Exactly solvable pieces for the SU(6) Heisenberg model on the J₁–J₂–J₃ square lattice, J = (1, 3/4, 3/4)

SU(6) spins, each with six colours, sit on the infinite J₁–J₂–J₃ square lattice. Its 2D cell has one site (A), and A(1,0) is A shifted by (1,0) cells. Each cell's six bonds form three symmetry classes:
class 1, J₁ = 1: A–A(1,0), A–A(0,1) (first neighbours, making a connected net)
class 2, J₂ = 3/4: A–A(1,1), A–A(1,−1) (second neighbours, making separate nets)
class 3, J₃ = 3/4: A–A(2,0), A–A(0,2) (third neighbours, making separate nets)
H = Σ J Pᵢⱼ counts each bond once, and Pᵢⱼ swaps two sites' colours. Bound the ground-state energy per site, e.

Decimal bounds are rounded outwards (lower ones down, upper ones up). Gaps and percentages come from the printed numbers.

Let pₖ be the mean of ⟨P⟩ over class k. The classes have 2, 2 and 2 bonds per site, so e = 2p₁ + (3/2)p₂ + (3/2)p₃. An operator inequality on a small piece, averaged over its symmetry copies, constrains p₁, p₂ and p₃ in any state. Minimizing e under such constraints gives a lower bound. A piece's sites are numbered as listed. The sum C of all swaps within a set equals Σ (column − row) over the boxes of its Young diagram, which has at most six rows, and subsets' diagrams combine by the Littlewood–Richardson rule. Diagrams are given by row lengths, in the order of the C terms.

Single bonds allow −1 ≤ p₁, p₂, p₃ ≤ 1, so e ≥ −5, with the optimum p = (−1, −1, −1).

Stars.
(a) On the twelve-arm star {A, A(1,0), A(−1,0), A(0,1), A(0,−1), A(2,0), A(−2,0), A(1,1), A(1,−1), A(−1,1), A(−1,−1), A(0,2), A(0,−2)}, P₁₂+P₁₃+P₁₄+P₁₅+P₁₆+P₁₇+P₁₈+P₁₉+P₁,₁₀+P₁,₁₁+P₁,₁₂+P₁,₁₃ = C(1…13) − C(2…13) has minimum −5, at [3,3,2³,1] [3,3,2³] (C = −17, −12), [3³,2,1,1] [3³,2,1] (C = −14, −9), [4,2⁴,1] [4,2⁴] (C = −15, −10) and others, and next −4. Its four class-1, four class-2 and four class-3 bonds give 4p₁ + 4p₂ + 4p₃ ≥ −5, which the last optimum's −12 violates.
By p₁ ≥ −1 and (a), e = (1/2)p₁ + (3/8)(4p₁ + 4p₂ + 4p₃) ≥ −1/2 − 15/8 = −19/8, now at p = (−1, −1/4, 0).

Simplices gain nothing, as p = (−1, −1/4, 0) still satisfies all 5 inequalities kept for these pieces, which aren't listed here.

Complete multipartite pieces.
(b) On the complete bipartite graph of 2 + 6 sites {A, A(1,0), A(−1,0), A(0,1), A(0,−1), A(2,0), A(1,1), A(1,−1)}, P₁₃+P₁₄+P₁₅+P₁₆+P₁₇+P₁₈+P₂₃+P₂₄+P₂₅+P₂₆+P₂₇+P₂₈ = C(1…8) − C(3…8) − C(1,2) has minimum −8, at [2,2,1⁴] [2,2,1,1] [1,1] (C = −14, −5, −1) and [3,1⁵] [3,1³] [1,1] (C = −12, −3, −1), and next −6, for example at [2³,1,1] [2³] [1,1] (C = −10, −3, −1). Its six class-1, four class-2 and two class-3 bonds give 6p₁ + 4p₂ + 2p₃ ≥ −8, which the last optimum's −7 satisfies.
They gain nothing, as p = (−1, −1/4, 0) still satisfies all 17 inequalities kept for these pieces. The others aren't listed here.

Pieces with weighted inner bonds.
(c) On the triangle {A, A(1,0), A(−1,0)}, 2(P₁₂+P₁₃) − P₂₃ = 2C(1…3) − 3C(2,3) has minimum −3, at [1³] [1,1] (C = −3, −1) and [2,1] [2] (C = 0, 1), and next 3, for example at [2,1] [1,1] (C = 0, −1). Its bonds 1–2, 1–3 (class 1) and 2–3 (class 3), counted with their weights, give 4p₁ − p₃ ≥ −3, which the last optimum's −4 violates.
(d) On the 5-site simplex {A, A(1,0), A(−1,0), A(0,1), A(0,−1)}, 4(P₁₂+P₁₃+P₁₄+P₁₅) − (P₂₃+P₂₄+P₂₅+P₃₄+P₃₅+P₄₅) = 4C(1…5) − 5C(2…5) has minimum −10, at [1⁵] [1⁴] (C = −10, −6), [2,1³] [2,1,1] (C = −5, −2), [3,1,1] [3,1] (C = 0, 2) and others, and next −8. Its bonds 1–2, 1–3, 1–4, 1–5 (class 1), 2–4, 2–5, 3–4, 3–5 (class 2) and 2–3, 4–5 (class 3), counted with their weights, give 16p₁ − 4p₂ − 2p₃ ≥ −10, which the last optimum's −15 violates.
By (a), (c) and (d), e = (11/28)(4p₁ + 4p₂ + 4p₃) + (1/28)(4p₁ − p₃) + (1/56)(16p₁ − 4p₂ − 2p₃) ≥ −55/28 − 3/28 − 5/28 = −9/4, now at p = (−3/4, −1/2, 0).

Trial states give upper bounds.
A group of n sites, antisymmetrized in n colours, has P = −1 inside. Between groups of n and m sites with s colours in common, ⟨P⟩ = s/(nm).
Colour {A, A(1,0), A(−1,0), A(0,1), A(0,−1)} with 1,2,3,4,5 and {A(−1,1), A(0,2), A(−1,2), A(−2,2), A(−1,3)} with 1,2,3,4,6, and repeat by (3,−1) and (1,3). Then p₁ = (8 × (−1) + 12 × 4/25)/20 = −38/125, p₂ = (8 × (−1) + 8 × 4/25 + 4 × 1/5)/20 = −37/125 and p₃ = (4 × (−1) + 8 × 4/25 + 8 × 1/5)/20 = −7/125, so e ≤ −142/125 = −1.136.
Colour {A, A(1,0), A(−1,0), A(0,1), A(1,1), A(−1,1)} with 1,2,3,4,5,6, and repeat by (2,−2) and (1,2). Then p₁ = (7 × (−1) + 5 × 1/6)/12 = −37/72, p₂ = (4 × (−1) + 8 × 1/6)/12 = −2/9 and p₃ = (2 × (−1) + 10 × 1/6)/12 = −1/36, so e ≤ −101/72 < −1.4027.
Random colours have e = 5/6, and the second state gains 161/72 on that.

Each row keeps the pieces above it, except in the last column. Gaps run from the exact fractions above to the −101/72 of the second state, relative to that gain.
pieces added | inequalities kept for these pieces (the strongest for each left side) | e ≥ | gap | e ≥ from these and single bonds
single bonds | 6 | −5.0000 | 161% | −5.0000
stars | 22 | −2.3750 | 43% | −2.3750
simplices | 5 | −2.3750 | 43% | −5.0000
complete multipartite pieces | 17 | −2.3750 | 43% | −3.5000
pieces with weighted inner bonds | 467 | −2.2500 | 38% | −3.1905
The last column also rests on:
  4p₁ + 4p₂ + 4p₃ ≥ −8, from equal weights on the complete bipartite graph of 2 + 6 sites {A, A(1,1), A(1,0), A(0,1), A(2,0), A(1,−1), A(−1,1), A(0,2)}
  5p₁ + 4p₂ + 2p₃ ≥ −7, from weights 1 (1–3, 1–4, 1–5, 1–6, 1–7, 1–8, 2–3, 2–4, 2–5, 2–6, 2–7, 2–8) and −1 (1–2) on the 8-site piece {A, A(1,0), A(−1,0), A(0,1), A(0,−1), A(2,0), A(1,1), A(1,−1)}
  4p₁ + 3p₂ + 4p₃ ≥ −7, from weights 1 (1–3, 1–4, 1–5, 1–6, 1–7, 1–8, 2–3, 2–4, 2–5, 2–6, 2–7, 2–8) and −1 (1–2) on the 8-site piece {A, A(1,1), A(1,0), A(0,1), A(2,0), A(1,−1), A(−1,1), A(0,2)}
  for complete multipartite pieces, e = (1/2)p₃ + (1/4)(6p₁ + 4p₂ + 2p₃) + (1/8)(4p₁ + 4p₂ + 4p₃) ≥ −1/2 − 2 − 1 = −7/2
  for pieces with weighted inner bonds, e = (1/420)(16p₁ − 4p₂ − 2p₃) + (16/105)(5p₁ + 4p₂ + 2p₃) + (3/10)(4p₁ + 3p₂ + 4p₃) ≥ −1/42 − 16/15 − 21/10 = −67/21
Of the inequalities kept in all rows together, 504 aren't printed above, as no bound in the table needs them.

So −2.2500 ≤ e ≤ −1.4027. The second state leaves slack 35/18 in (a), 35/36 in (c) and 49/18 in (d). Multiplied by 11/28, 1/28 and 1/56, that is 90%, 4% and 6% of the gap of 61/72. With e ≤ −101/72, single bonds and the lettered inequalities force −0.750 ≤ p₁ ≤ 0.799; p₂ ≤ 0.799; p₃ ≤ 0.799.

Varying J₂ alone also uses:
  4p₁ + 4p₃ ≥ −5, from equal weights on the eight-arm star {A, A(1,0), A(−1,0), A(0,1), A(0,−1), A(2,0), A(−2,0), A(0,2), A(0,−2)}
  4p₁ + 4p₂ ≥ −5, from equal weights on the eight-arm star {A, A(1,0), A(−1,0), A(0,1), A(0,−1), A(1,1), A(1,−1), A(−1,1), A(−1,−1)}
  4p₂ − p₃ ≥ −3, from weights 2 (1–2, 1–3) and −1 (2–3) on the triangle {A, A(1,1), A(1,−1)}
The bound is then a broken line:
J₂ | optimal p | e ≥
0 to 13/18 | (−25/36, 0, −5/9) | −20/9
13/18 to 1 | (−3/4, −1/2, 0) | −3/2 − J₂
1 to 2 | (−1/2, −3/4, 0) | −1 − (3/2)J₂